Heat-bath dynamics of sequences of 5 letters with forbidden neighbours

Each site of an infinite chain holds one of a, b, c, d, e. There may be no string ae, bc, bd, cb, cd, ce, db, dc, dd, ea or ec. All allowed configurations have equal weight. At rate 1 each site is redrawn given all the others. Bound the generator's gap Δ in equilibrium.

All bounds are rounded outwards (lower ones down, upper ones up). The percentage width comes from the printed bounds, as does the percentage after “at least”, which is rounded down.

Minus the generator is H = Σhᵢ, with projectors hᵢ = 1 − (conditional average over site i). In each context, with a dot for that site, the odds of a:b:c:d:e are
1:1:1:1:0 in a·a
1:1:0:0:0 in a·b b·a
1:0:1:0:0 in a·c c·a c·c
0:1:0:1:0 in a·e e·a
1:1:0:0:1 in b·b
1:0:0:0:1 in b·d d·b d·d
0:1:0:0:1 in b·e e·b
0:1:0:1:1 in e·e
Elsewhere its value is forced.
The moves connect all fillings of 3 or more sites, so only constants are invariant.

On 2 free sites (in parentheses) between fixed ones, the slowest blocks of H are
a(aa,ab,ac,ad,ba,bb,ca,cc,da)a: [[6,−1,−1,−1,−1,0,−1,0,−1], [−1,5,−1,−1,0,−2,0,0,0], [−1,−1,5,−1,0,0,0,−2,0], [−1,−1,−1,3,0,0,0,0,0], [−1,0,0,0,5,−2,−1,0,−1], [0,−2,0,0,−2,4,0,0,0], [−1,0,0,0,−1,0,5,−2,−1], [0,0,−2,0,0,0,−2,4,0], [−1,0,0,0,−1,0,−1,0,3]]/4, eigenvalues 0, 1/2 (×2), 3/4, 5/4, 3/2 (×2), …
a(ab,ad,bb,be,de)e (and 1 more with this spectrum): [[2,−1,−1,0,0], [−1,1,0,0,0], [−1,0,2,−1,0], [0,0,−1,2,−1], [0,0,0,−1,1]]/2, characteristic polynomial x(4x² − 6x + 1)(4x² − 10x + 5), eigenvalues 0, (3 − √5)/4, (5 − √5)/4, (3 + √5)/4, (5 + √5)/4
b(aa,ba,be,ee)d (and 1 more with this spectrum): [[1,−1,0,0], [−1,2,−1,0], [0,−1,2,−1], [0,0,−1,1]]/2, characteristic polynomial x(x − 1)(2x² − 4x + 1), eigenvalues 0, (2 − √2)/2, 1, (2 + √2)/2

The transfer matrix on a, b, c, d, e is [[1,1,1,1,0], [1,1,0,0,1], [1,0,1,0,0], [1,0,0,0,1], [0,1,0,1,1]]. From x⁵ − 4x⁴ + x³ + 8x² − 6x + 1 = 0 its top eigenvalue is 2.975, with eigenvector (1, 0.8828, 0.5063, 0.5861, 0.7437). Unrounded, these give P(aa) = 0.11463, P(ab) = 0.10119, P(ac) = 0.05804, P(ad) = 0.06718, P(ba) = 0.10119, P(bb) = 0.08933, P(be) = 0.07526, P(ca) = 0.05804, P(cc) = 0.02938, P(da) = 0.06718, P(de) = 0.04996, P(eb) = 0.07526, P(ed) = 0.04996, P(ee) = 0.06340.

Upper bounds. A test function Σₓe^(ikx)uₓ gives Δ ≤ f/S, its Dirichlet form over its variance, per site. Below, [w] is 1 where the string w occurs and 0 elsewhere. For u = [c] − [e] at k = 0, f sums probability × rate × |change|² over one direction of each move that contributes: a(c→a)a 0.0385 × 1/4 × 1; a(c→a)c 0.0195 × 1/2 × 1; a(c→b)a 0.0385 × 1/4 × 1; a(d→c)a 0.0385 × 1/4 × 1; b(e→a)b 0.0300 × 1/3 × 1; b(e→a)d 0.0199 × 1/2 × 1; b(e→b)b 0.0300 × 1/3 × 1; b(e→b)e 0.0253 × 1/2 × 1; c(c→a) 0.0294 × 1/2 × 1; d(e→a)b 0.0199 × 1/2 × 1; d(e→a)d 0.0132 × 1/2 × 1; e(e→b)b 0.0253 × 1/2 × 1; e(e→b)e 0.0213 × 1/3 × 1; e(e→d)e 0.0213 × 1/3 × 1. S is the Fourier sum of the covariances at all distances, and both come from unrounded values. The best few distinct bounds from each length of string, with k the best multiple of π/2 or π/3 for each u:
u | mean | covariance at distance 0, 1, … | k | S | f | Δ ≤
[e] | 0.189 | 0.153, 0.0278, 0.0284 | 0 | 0.309 | 0.0861 | 0.279
[a] − [d] | 0.224 | 0.408, −0.0699, 0.0853 | π | 0.813 | 0.225 | 0.277
[a] − [e] | 0.152 | 0.506, 0.155, 0.0802 | 0 | 1.158 | 0.2931 | 0.254
[c] − [e] | −0.101 | 0.266, 0.0825, 0.0734 | 0 | 0.716 | 0.139 | 0.195
[ac] | 0.0580 | 0.0547, −0.00337, 0.00319 | 0 | 0.06051 | 0.03383 | 0.560
[cc] | 0.0294 | 0.0285, 0.00901, 0.00246 | 0 | 0.05717 | 0.03926 | 0.687
Optimizing u on 2, 3, 4 sites (9, 28, 82 parameters, 0.03 s) gives Δ ≤ 0.138, 0.129, 0.126 at k = 0.

Lower bounds. Let εₘ be the least nonzero level of m consecutive terms with the worst fixed boundary. Terms more than 1 apart commute, so their products are ≥ 0, and ‖h‖ ≤ 1. Squaring the block and adding its translates, as Knabe did, then gives Δ ≥ (mεₘ − 1)/(m − 1), which no length below makes positive. More flexibly, a semidefinite program makes Σᵢⱼhᵢhⱼ/(m − |i − j|) − γΣhᵢ/m + Y⊗1 − 1⊗Y ≥ 0 on the block, where Y acts on the excited states of m − 1 terms, within each class of strings that they connect. Over all translates Y cancels and only distant products are missing, so H² ≥ γH and Δ ≥ γ.
m | largest matrix | εₘ ≥ | that boundary | unknowns in Y | γ | seconds
2 | 9 | 0.1909 | a…e | 24 | fails (≈ −0.28) | 0.04
3 | 29 | 0.1312 | a…d | 298 | 0.0246 | 0.2
4 | 80 | 0.1047 | d…d | 2920 | 0.104 | 5
5 | 242 | 0.1401 | a…d | – | not run | 0.2

What mattered at m = 3. Each version of that inequality is limited by a worst block state (uncertified), whose products at distance 0, 1, … add up to about the best γ, in units of its energy. With Y = 0 it has 24, 52, 24% of its energy on successive terms (averaged over degenerate states), whereas Y forces equal shares.
version | % of its energy in the leading contexts | products by distance | γ
Y = 0 | a·b: 19.9, b·a: 19.9, b·e: 16.6, e·b: 16.6, the rest: 27.0 | 1.000, −1.301, 0.037 | none
no products beyond distance 1 | b·b: 16, a·b: 11, b·a: 11, a·a: 11, the rest: 51 | 1.000, −1.093 | none
full | a·a: 33, b·b: 11, a·b: 8, b·a: 8, the rest: 40 | 1.0000, −0.9983, 0.0230 | 0.0246

So 0.104 ≤ Δ ≤ 0.126, a width of 17% of the upper bound. The level ε₅ exceeds Δ by at least 11%.